An organic radical with 8 nuclei, in a field

An electron spin 1/2 has H = 500 Sᶻ + Σ A S·I (model values, MHz) with 4 × ¹⁴N (I = 1, A = 50), 2 × ²H (I = 1, A = 10) and 2 × ²H (I = 1, A = −8). Bound the lowest energy E at M = Sᶻ + Σ Iᶻ = −11/2, −1/2 and 5/2.

Bounds are rounded outwards (lower ones down, upper ones up), and the pieces' minima and the coefficients in Hψ/ψ are rounded down. Gains and percentages come from the printed bounds.

A star of bonds has no sign problem, so by Perron–Frobenius each group's total spin K is maximal in the lowest state, K = (4, 2, 2). Give each a piece A S·K + βSᶻ − μm, with m = Sᶻ + Kᶻ. These sum to H − μM if Σβ = 500 + 2μ, and then E ≥ μM + the sum of their minima. Their lower Breit–Rabi levels are −A/4 − μm − ½√(A²(K+½)² + 2Aβm + β²), or AK/2 ± β/2 − μm in the stretched states m = ±(K+½). With μ = 0, β = (429, 71, 0) gives E ≥ −322.668 − 46.648 − 8.000 = −377.316 at every M.

Barta's bound is E ≥ min Hψ/ψ for any ψ > 0, with the off-diagonal elements made negative. View a group as 2K qubits with n up, and take ψ = Π zⁿ. To the diagonal energy, flip-flops add −Σ|A|z(2K − n)/2 with the electron up, and −Σ|A|n/(2z) with it down.

M = −11/2. The basis state Sᶻ = −1/2, Kᶻ = (−1, −2, −2) gives E ≤ −(500 − 50×1 − 10×2 + 8×2)/2 = −223. With μ = −28 the minima are:
  A = 50, β = 489.7, at m = −5/2: −12.5 − 70 − ½√(225² − 122425 + 489.7²) ≥ −287.443
  A = 10, β = −3.7, at m = −3/2: −2.5 − 42 − ½√(25² + 111 + 3.7²) ≥ −58.191
  A = −8, β = −42, at m = −5/2 (stretched): −8 + 21 − 70 ≥ −57.000
So E ≥ −287.443 − 58.191 − 57.000 + 154 = −248.634. With z = (1.98, 0.153, 0.0962), Hψ/ψ is at least:
  electron up, Σn = 2: −252.6 + 74.5n₁ + 5.765n₂ − 3.616n₃, least at (0, 0, 2): −259.832
  electron down, Σn = 3: −148 − 37.627n₁ − 37.68n₂ − 37.581n₃, least at (0, 3, 0): −261.04
So E ≥ −261.04 by Barta. Diagonalizing 16 states certifies [−248.535, −248.534], with ⟨Kᶻ⟩ ≈ (−1.07, −1.99, −2.00).

M = −1/2. The basis state Sᶻ = −1/2, Kᶻ = (4, −2, −2) gives E ≤ −(500 + 50×4 − 10×2 + 8×2)/2 = −348. With μ = −18 the minima are:
  A = 50, β = 485, at m = 7/2: −12.5 + 63 − ½√(225² + 169750 + 485²) ≥ −286.991
  A = 10, β = 10, at m = −5/2 (stretched): 10 − 5 − 45 ≥ −40.000
  A = −8, β = −31, at m = −5/2 (stretched): −8 + 15.5 − 45 ≥ −37.500
So E ≥ −286.991 − 40.000 − 37.500 + 9 = −355.491. With z = (2.8, 0.17, 1), Hψ/ψ is at least:
  electron up, Σn = 7: −431.4 + 95n₁ + 5.85n₂, least at (0, 3, 4): −413.85
  electron down, Σn = 8: −148 − 33.929n₁ − 34.412n₂, least at (4, 4, 0): −421.364
So E ≥ −421.364 by Barta. Diagonalizing 49 states certifies [−355.4789, −355.4788], with ⟨Kᶻ⟩ ≈ (3.98, −1.99, −2.00).

M = 5/2. The basis state Sᶻ = −1/2, Kᶻ = (4, 1, −2) gives E ≤ −(500 + 50×4 + 10×1 + 8×2)/2 = −363. With μ = −4.4 the minima are:
  A = 50, β = 413, at m = 7/2: −12.5 + 15.4 − ½√(225² + 144550 + 413²) ≥ −299.484
  A = 10, β = 91, at m = 1/2: −2.5 + 2.2 − ½√(25² + 910 + 91²) ≥ −49.838
  A = −8, β = −12.8, at m = −3/2: 2 − 6.6 − ½√(20² − 307.2 + 12.8²) ≥ −12.610
So E ≥ −299.484 − 49.838 − 12.610 − 11 = −372.932. With z = (4.1, 24, 1), Hψ/ψ is at least:
  electron up, Σn = 10: −1168 + 127.5n₁ + 125n₂, least at (2, 4, 4): −413
  electron down, Σn = 11: −148 − 31.098n₁ − 5.209n₂, least at (8, 3, 0): −412.411
So E ≥ −413 by Barta. Diagonalizing 41 states certifies [−370.3652, −370.3651], with ⟨Kᶻ⟩ ≈ (3.98, 1.00, −2.00).

Each bound's distance from the upper end of E's enclosure, relative to that end's gain below the basis state. The last two bounds optimize a log ψ that is quadratic in the n's:
M | gain | pieces | Barta | quadratic, lower | quadratic, upper
−11/2 | 25.534 | 0.39% | 49% | −248.535 (<0.01%) | −248.534 (<0.01%)
−1/2 | 7.4788 | 0.16% | 881% | −355.63 (2.0%) | −355.4788 (<0.01%)
5/2 | 7.3651 | 35% | 579% | −371.46 (15%) | −370.3647 (<0.01%)